Lower bounds from smaller clusters, for α α p̄ p̄ π⁻

Five point charges move in continuous three-dimensional space, with H = Σ pᵢ²/2mᵢ + Σᵢ<ⱼ qᵢqⱼ/rᵢⱼ and ħ = 1. Particles 1 to 5 are α, α, p̄, p̄, π⁻, with charges +2, +2, −1, −1, −1 and masses 35.28, 35.28, 8.88, 8.88, 1.321 in muon masses, so that energies are in muonic hartree. Only Coulomb forces act, and nothing decays. E is the bottom of the spectrum, at zero total momentum, with identical particles symmetric in space. Labels such as 13 name groups of particles. Bound E by splitting H.

Bounds are rounded outwards (lower ones down, upper ones up), with each ν in the sums over pairs rounded down. Gaps, and percentages of them, come from the printed numbers.

If H is split into pieces, E is at least the sum of their ground energies. An attraction −g/r with kinetic energy νk²/2, where the momentum k is conjugate to the separation, has the ground energy −g²/(2ν). An isolated pair has ν = 1/mᵢ + 1/mⱼ:
attracting pairs | g | ν | energy alone
13, 14, 23, 24 | 2 | 1/35.28 + 1/8.88 | −14.19
15, 25 | 2 | 1/35.28 + 1/1.321 | −2.547

Drop the repulsions (12, 34, 35, 45) and divide each particle's kinetic energy equally among its attractions. Rounded down, the pairs get ν₁₃ = ν₁₄ = ν₂₃ = ν₂₄ = 0.06575; ν₁₅ = ν₂₅ = 0.3879, so E ≥ −½[4 × 4/0.06575 + 2 × 4/0.3879] ≥ −131.985. Better, particle 1 gives 0.5 to 13 and 0.5 to 14; 2 gives 0.5 to 23 and 0.5 to 24; 3 gives 0.5 to 13 and 0.5 to 23; 4 gives 0.5 to 14 and 0.5 to 24; 5 gives 0.5 to 15 and 0.5 to 25. Then ν₁₃ = ν₁₄ = ν₂₃ = ν₂₄ = 0.07047; ν₁₅ = ν₂₅ = 0.3785, and E ≥ −½[4 × 4/0.07047 + 2 × 4/0.3785] ≥ −124.092.

At zero total momentum p₁ can be eliminated, and any combination Σcₙpₙ with cⱼ − cᵢ = 1 (and c₁ = 0) is conjugate to the separation of i and j. A semidefinite program picks
k₁₃ = 0.382p₂ + p₃ + 0.236p₄ + 0.258p₅, ν₁₃ = 0.0964
k₁₄ = 0.382p₂ + 0.236p₃ + p₄ + 0.258p₅, ν₁₄ = 0.0964
k₁₅ = 0.023p₂ + 0.015p₃ + 0.015p₄ + p₅, ν₁₅ = 0.393
k₂₃ = −0.382p₂ + 0.618p₃ − 0.146p₄ − 0.124p₅, ν₂₃ = 0.0964
k₂₄ = −0.382p₂ − 0.146p₃ + 0.618p₄ − 0.124p₅, ν₂₄ = 0.0964
k₂₅ = −0.023p₂ − 0.007p₃ − 0.007p₄ + 0.977p₅, ν₂₅ = 0.393
To three decimals, Σνk² is 0.057p₂² + 0.141p₃² + 0.141p₄² + 0.784p₅² + 0.057p₂·p₃ + 0.057p₂·p₄ + 0.057p₂·p₅ + 0.056p₃·p₄ + 0.057p₃·p₅ + 0.057p₄·p₅, and twice the kinetic energy is 0.057p₂² + 0.141p₃² + 0.141p₄² + 0.785p₅² + 0.057p₂·p₃ + 0.057p₂·p₄ + 0.057p₂·p₅ + 0.057p₃·p₄ + 0.057p₃·p₅ + 0.057p₄·p₅. Unrounded, the latter minus the former is positive semidefinite. So E ≥ −½[4 × 4/0.0964 + 2 × 4/0.393] ≥ −93.166.

A triple can also keep part of a repulsion. Each takes a positive part of the kinetic form, which fixes its three ν (rounded here, with their shares of the isolated values; the rest of each is spent in triples that lack that pair). Its energy is at least inf (hφ)/φ for its Hamiltonian h and any φ > 0 (Barta). Here log φ is a polynomial of 255 terms in compactified distances, and Bernstein expansions verify the infimum. With optimized shares:
134 (and likewise 234): potential −0.42/r₁₃ − 0.42/r₁₄ + 0.5/r₃₄, with ν₁₃ = 0.02764 (20%), ν₁₄ = 0.02764 (20%), ν₃₄ = 0.00097 (0.43%). Its pair 13 alone would have −3.191, and the triple is above −3.2114.
135 (and likewise 145, 235, 245): potential −0.14/r₁₃ − 0.55/r₁₅ + 0.5/r₃₅, with ν₁₃ = 0.008157 (5.8%), ν₁₅ = 0.123128 (16%), ν₃₅ = 0.067901 (7.8%). Its pair 15 alone would have −1.228, and the triple is above −1.2937.
123 (and likewise 124): potential −1.44/r₁₃ − 1.44/r₂₃ + 1.76/r₁₂, with ν₁₃ = 0.1016 (72%), ν₂₃ = 0.1016 (72%), ν₁₂ = 0.0001 (0.18%). Its pair 13 alone would have −10.20, and the triple is above −10.2805.
125: potential −0.9/r₁₅ − 0.9/r₂₅ + 0.48/r₁₂, with ν₁₅ = 0.3559 (45%), ν₂₅ = 0.3559 (45%), ν₁₂ < 0.0001. Its pair 15 alone would have −1.138, and the triple is above −2.0975.
So E ≥ −2 × 3.2114 − 4 × 1.2937 − 2 × 10.2805 − 2.0975 ≥ −34.257.

From above, 300 correlated Gaussians give E ≤ −29.131, in ball arithmetic. Relative to that energy:
pieces | E ≥ | gap | seconds
pairs, equal shares | −131.985 | 353% | –
pairs, tuned shares | −124.092 | 326% | –
pairs, mixed momenta | −93.166 | 220% | 0.03
triples | −34.257 | 18% | 140
Thus −34.257 ≤ E ≤ −29.131, from the row for triples. Triples close 92% of the gap that pairs leave.

The rest is uncertified. The triples' own trial energies add up to −33.751, so up to about 9.9% of their gap comes from bounding them, and the rest from the splitting. With the repulsions dropped, the best triples would give about −89.0. In the Gaussian state the repulsion is 2.33 (12), 0.584 (34) and 2.08 (35, 45), or 7.8% of the pairs' gap of 64.035. Each triple's mean in that state exceeds its bound. The last column is the loss, relative to |E|, of the best splitting without that triple and its copies.
triple | mean | excess, over all copies | loss without it
134 (×2) | −3.0468 | 0.3292 | 11%
135 (×4) | −0.4432 | 3.4020 | 8.1%
123 (×2) | −10.0044 | 0.5522 | 122%
125 | −1.2564 | 0.8411 | 5.3%

The relaxations' optimal ⟨1/r⟩, beside the Gaussian state's:
pairs | coupling | pairs' optimum | triples' optimum | Gaussians
12 | +4 | dropped | 2.1 | 0.583
13, 14, 23, 24 | −2 | 20.7 | 8.4 | 7.38
15, 25 | −2 | 5.09 | 2.8 | 1.05
34 | +1 | dropped | 1.3 | 0.584
35, 45 | +1 | dropped | 0.54 | 1.04